Is the CCSD density matrix that of any state? Peroxynitrous acid (HOONO) with N–O2 at 1.6 Å, (8e, 7o)

The model geometry is planar Cs, with these bond lengths in Å: O1–O2 1.42; N–O2 1.36; N–O3 1.17; O1–H 0.97. Angles: N–O2–O1 112°, O3–N–O2 116°, H–O1–O2 98°. Dihedrals: O3–N–O2–O1 0°, N–O2–O1–H 180°. From there N–O2 is set to 1.6 Å, the pieces moving rigidly. H is the Coulomb Hamiltonian of 8 electrons in the 7 natural orbitals of a ¹A′ CASSCF/def2-SVP solution, with 12 inner orbitals (11 a′, 1 a″) kept full. This finite model is defined by its integrals in double precision, and its lower bounds say nothing about the continuum.

Orbitals (Cs labels; main atomic weights):
1 (a″): O2 2pπ
2 (a′): σ(O1–H); O1 2p 64%, H 1s 28%
3 (a′): σ(N–O2); O2 2p 59%, N 2p 33%
4 (a″): π(N–O3); O3 2p 60%, N 2p 36%
5 (a″): π*(N–O3); N 2p 55%, O3 2p 39%
6 (a′): σ*(N–O2); N 2p 49%, O2 2p 30%
7 (a′): σ*(O1–H); H 1s 60%, O1 2p 21%

The determinant Φ with occupations |2222000⟩ lies at −279.1290 hartree. E is H's lowest singlet eigenvalue, in millihartree (mEh) from there, and −E will be called the correlation energy. Which positivity conditions do the CCSD moments break, and does that take the CCSD energy below E?

Energy bounds are rounded outwards (lower ones down, upper ones up), and the Hartree–Fock, MP2, CCSD and CCSD(T) energies towards E. The bounds' gaps, and the percentages that follow, come from the printed numbers.

⟨H⟩ is linear in the one- and two-electron density matrices (the moments), so its minimum under conditions that every state obeys is a lower bound, here certified in interval arithmetic. The minimizing moments are called the optimum. With annihilators a, occupations n = a†a and their total N, ⟨B†B⟩ ≥ 0 for any linear combination B of monomials aa (D), a†a† (Q) or a†a (G). For aaa (T1) or a†aa (T2), the three-electron terms cancel in ⟨B†B + BB†⟩ ≥ 0. The moments are spin-invariant, and obey the sum rules ⟨X(N − 8)⟩ = ⟨XS_z⟩ = 0 for X = 1 or a†a.

Full CI (254 ¹A′ functions) gives a state Ψ with the leading weights |2222000⟩ 0.895, |2220200⟩ 0.044, |2202020⟩ 0.032, |1212110⟩ 0.014, |2022002⟩ 0.0087, |1202120⟩ 0.0018. Ψ proves E ≤ −124.789 and is numerically exact, so a lower bound's gap to that is its own slack. MP2, CCSD (iterated from the CISD amplitudes) and CCSD(T) are floating-point values for the same H, on the restricted Hartree–Fock solution that Φ relaxes to. Its HOMO–LUMO gap is 0.63 hartree. In mEh from Φ, it lies at −2.382, MP2 at −79.581, CCSD at −121.500 and CCSD(T) at −123.584.

The CCSD moments are symmetrized matrix elements between its left (Λ) and right states. They obey the sum rules and give its energy, but since the two states differ, squares need not be positive. Like the optima, they are uncertified. In this selection, n with no arrow counts both spins, and S is an orbital's spin.
rounded mean of | Ψ | CCSD | DQG+T1+T2 | DQG
n₁ | 1.980 | 1.990 | 1.980 | 1.975
n₂ | 1.980 | 1.980 | 1.980 | 1.980
n₃ | 1.913 | 1.920 | 1.913 | 1.909
n₄ | 1.908 | 1.909 | 1.908 | 1.905
n₅ | 0.111 | 0.101 | 0.112 | 0.117
n₆ | 0.087 | 0.081 | 0.087 | 0.094
n₇ | 0.020 | 0.020 | 0.020 | 0.020
a†₅↑a†₅↓a₄↓a₄↑ | −0.207 | −0.206 | −0.207 | −0.208
a†₆↑a†₆↓a₃↓a₃↑ | −0.177 | −0.183 | −0.178 | −0.182
a†₇↑a†₇↓a₂↓a₂↑ | −0.098 | −0.098 | −0.098 | −0.098
S₁·S₅ | −0.012 | −0.006 | −0.012 | −0.014
S₃·S₆ | −0.011 | −0.007 | −0.011 | −0.012

An eigenvalue is the least value of a condition's mean square over B with coefficients of norm 1. For the CCSD moments:
condition | eigenvalue | its operator B
D | −0.00002 | 0.93 a₆↓a₆↑ − 0.22 a₇↓a₇↑ − 0.22 a₅↓a₅↑ + 0.17 a₃↓a₃↑ + …
Q | −0.00015 | 0.64 a†₄↑a†₄↓ + 0.62 a†₁↑a†₁↓ − 0.41 a†₃↑a†₃↓ + 0.15 a†₅↑a†₅↓ + …
G | −0.00031 | 0.64 a†₁↑a₅↑ + 0.64 a†₁↓a₅↓ + 0.28 a†₃↑a₆↑ + 0.28 a†₃↓a₆↓ − 0.11 a†₄↑a₅↑ + …
T1 | −0.00043 | 0.65 a₆↑a₅↓a₁↑ − 0.64 a₆↑a₅↑a₁↓ + 0.33 a₅↓a₅↑a₃↑ − 0.18 a₆↑a₅↓a₄↑ + 0.13 a₆↑a₅↑a₄↓ + …
T2 | −0.00056 | 0.48 a†₃↑a₆↑a₁↑ + 0.40 a†₃↓a₆↓a₁↑ − 0.36 n₅↓a₅↑ + 0.33 n₄↓a₅↑ + 0.31 n₄↑a₅↑ + …

CCSD violates D, for example on orbitals 1 [O2 2pπ], 5 [π*(N–O3)] and 7 [σ*(O1–H)]. Take B₁ = a₇↑a₁↑ and B₂ = a₇↑a₅↑.
rounded mean of | Ψ | CCSD
B₁†B₁ = n₁↑n₇↑ | 0.009991 | 0.010079
B₂†B₂ = n₅↑n₇↑ | 0.000567 | −0.000001
B₁†B₂ = n₇↑a†₁↑a₅↑ | 0.000003 | 0.000213
The last column's −0.000001 for B₂ is already impossible, and the cross term makes it worse. For B = B₁ − 28B₂, ⟨B†B⟩ = 0.010079 − 784×0.000001 − 56×0.000213 = −0.002633, against 0.454351 in Ψ.

CCSD violates Q, for example on orbitals 1 [O2 2pπ], 3 [σ(N–O2)], 5 [π*(N–O3)] and 6 [σ*(N–O2)]. Take B₁ = a†₅↑a†₆↑ and B₂ = a†₁↑a†₃↑.
rounded mean of | Ψ | CCSD
B₁†B₁ = (1−n₅↑)(1−n₆↑) = 1 − n₅↑ − n₆↑ + n₅↑n₆↑ | 0.90678 | 0.91116
B₂†B₂ = (1−n₁↑)(1−n₃↑) = 1 − n₁↑ − n₃↑ + n₁↑n₃↑ | 0.00414 | 0.00169
B₁†B₂ = a₆↑a₅↑a†₁↑a†₃↑ = a†₁↑a†₃↑a₆↑a₅↑ | 0.05088 | 0.03969
In the last column the cross term's size exceeds the Cauchy–Schwarz limit √(0.91116×0.00169) = 0.03924. For B = B₁ − 21B₂, ⟨B†B⟩ = 0.91116 + 441×0.00169 − 42×0.03969 = −0.01053, against 0.59556 in Ψ.

CCSD violates G, for example on orbitals 1 [O2 2pπ], 3 [σ(N–O2)], 5 [π*(N–O3)] and 6 [σ*(N–O2)]. Take B₁ = a†₆↑a₁↓, B₂ = a†₅↑a₃↓ and B₃ = a†₁↑a₆↓.
rounded mean of | Ψ | CCSD
B₁†B₁ = n₁↓(1−n₆↑) = n₁↓ − n₁↓n₆↑ | 0.95227 | 0.95751
B₂†B₂ = n₃↓(1−n₅↑) = n₃↓ − n₃↓n₅↑ | 0.90815 | 0.91241
B₃†B₃ = (1−n₁↑)n₆↓ = n₆↓ − n₁↑n₆↓ | 0.00573 | 0.00306
B₁†B₂ = a†₁↓a₆↑a†₅↑a₃↓ = −a†₁↓a†₅↑a₆↑a₃↓ | −0.00151 | −0.00130
B₁†B₃ = a†₁↓a₆↑a†₁↑a₆↓ = −a†₁↑a†₁↓a₆↓a₆↑ | 0.01845 | 0.01876
B₂†B₃ = a†₃↓a₅↑a†₁↑a₆↓ = −a†₁↑a†₃↓a₆↓a₅↑ | −0.06047 | −0.05002
For B = B₁ − 3B₂ − 51B₃, the last column gives ⟨B†B⟩ = 0.95751 + 9×0.91241 + 2601×0.00306 + 6×0.00130 − 102×0.01876 − 306×0.05002 = −0.08358, against 3.65269 in Ψ.

CCSD violates T1, for example on orbitals 1 [O2 2pπ], 3 [σ(N–O2)], 4 [π(N–O3)], 5 [π*(N–O3)] and 6 [σ*(N–O2)]. Take B₁ = a₄↑a₃↑a₁↑ and B₂ = a₆↑a₅↑a₄↑ (braces are anticommutators).
rounded mean of | Ψ | CCSD
{B₁†, B₁} = n₁↑n₃↑n₄↑ + (1−n₁↑)(1−n₃↑)(1−n₄↑) = 1 − n₁↑ − n₃↑ − n₄↑ + n₁↑n₃↑ + n₁↑n₄↑ + n₃↑n₄↑ | 0.90664 | 0.91101
{B₂†, B₂} = n₄↑n₅↑n₆↑ + (1−n₄↑)(1−n₅↑)(1−n₆↑) | 0.00414 | 0.00169
{B₁†, B₂} = [n₄↑ + (1−n₄↑)]a†₁↑a†₃↑a₆↑a₅↑ = a†₁↑a†₃↑a₆↑a₅↑ | 0.05088 | 0.03969
In the last column the cross term's size exceeds the Cauchy–Schwarz limit √(0.91101×0.00169) = 0.03924. For B = B₁ − 21B₂, ⟨B†B + BB†⟩ = 0.91101 + 441×0.00169 − 42×0.03969 = −0.01068, against 0.59542 in Ψ.

CCSD violates T2, for example on orbitals 1 [O2 2pπ], 3 [σ(N–O2)], 4 [π(N–O3)], 5 [π*(N–O3)] and 6 [σ*(N–O2)]. Take B₁ = a†₅↓a₄↑a₃↑, B₂ = a†₄↓a₅↑a₃↑ and B₃ = a†₄↓a₆↑a₁↑, with {B₁†, B₃} = 0.
rounded mean of | Ψ | CCSD
{B₁†, B₁} = n₃↑n₄↑(1−n₅↓) + (1−n₃↑)(1−n₄↑)n₅↓ = n₅↓ + n₃↑n₄↑ − n₃↑n₅↓ − n₄↑n₅↓ | 0.90994 | 0.91235
{B₂†, B₂} = n₃↑(1−n₄↓)n₅↑ + (1−n₃↑)n₄↓(1−n₅↑) | 0.08123 | 0.08325
{B₃†, B₃} = n₁↑(1−n₄↓)n₆↑ + (1−n₁↑)n₄↓(1−n₆↑) | 0.00680 | 0.00304
{B₁†, B₂} = −[n₃↑ + (1−n₃↑)]a†₄↑a†₄↓a₅↓a₅↑ = −a†₄↑a†₄↓a₅↓a₅↑ | 0.20664 | 0.20641
{B₂†, B₃} = [(1−n₄↓) + n₄↓]a†₃↑a†₅↑a₆↑a₁↑ = a†₃↑a†₅↑a₆↑a₁↑ | 0.01368 | 0.01080
For B = B₁ − 4B₂ + 13B₃, the last column gives ⟨B†B + BB†⟩ = 0.91235 + 16×0.08325 + 169×0.00304 − 8×0.20641 − 104×0.01080 = −0.01637, against 0.28298 in Ψ.

The lower bounds L are:
conditions | L | gap over −E | seconds
DQ | −502.690 | 303% | 0.05
DQG | −128.389 | 2.9% | 0.09
DQG+T1 | −126.142 | 1.1% | 0.2
DQG+T1+T2 | −124.898 | 0.087% | 1.4
Each comes with an identity ⟨H⟩ − L = a sum of squares, which holds for any moments that obey the sum rules. Split by condition, the certificates found give, in mEh:
certificate | moments | D | Q | G | T1 | T2 | rounding | ⟨H⟩ − L
DQ | Ψ | 32.942 | 344.957 | – | – | – | 0.002 | 377.901
DQ | CCSD | 33.934 | 347.256 | – | – | – | 0.000 | 381.190
DQG | Ψ | 0.404 | 0.547 | 2.648 | – | – | 0.001 | 3.600
DQG | CCSD | 0.314 | 1.393 | 5.182 | – | – | 0.000 | 6.889
DQG+T1 | Ψ | 0.002 | 0.100 | 0.856 | 0.393 | – | 0.002 | 1.353
DQG+T1 | CCSD | 0.005 | 0.372 | 3.154 | 1.111 | – | 0.000 | 4.642
DQG+T1+T2 | Ψ | 0.000 | 0.005 | 0.001 | 0.002 | 0.100 | 0.001 | 0.109
DQG+T1+T2 | CCSD | 0.003 | 0.122 | 0.010 | 0.037 | 3.226 | 0.000 | 3.398

CCSD is at least 3.289 mEh above E (about 2.6% of −E), although no state has its moments. CCSD(T) is at least 1.205 mEh above E (about 0.97% of −E). MP2 is at least 45.208 mEh above E (about 36% of −E).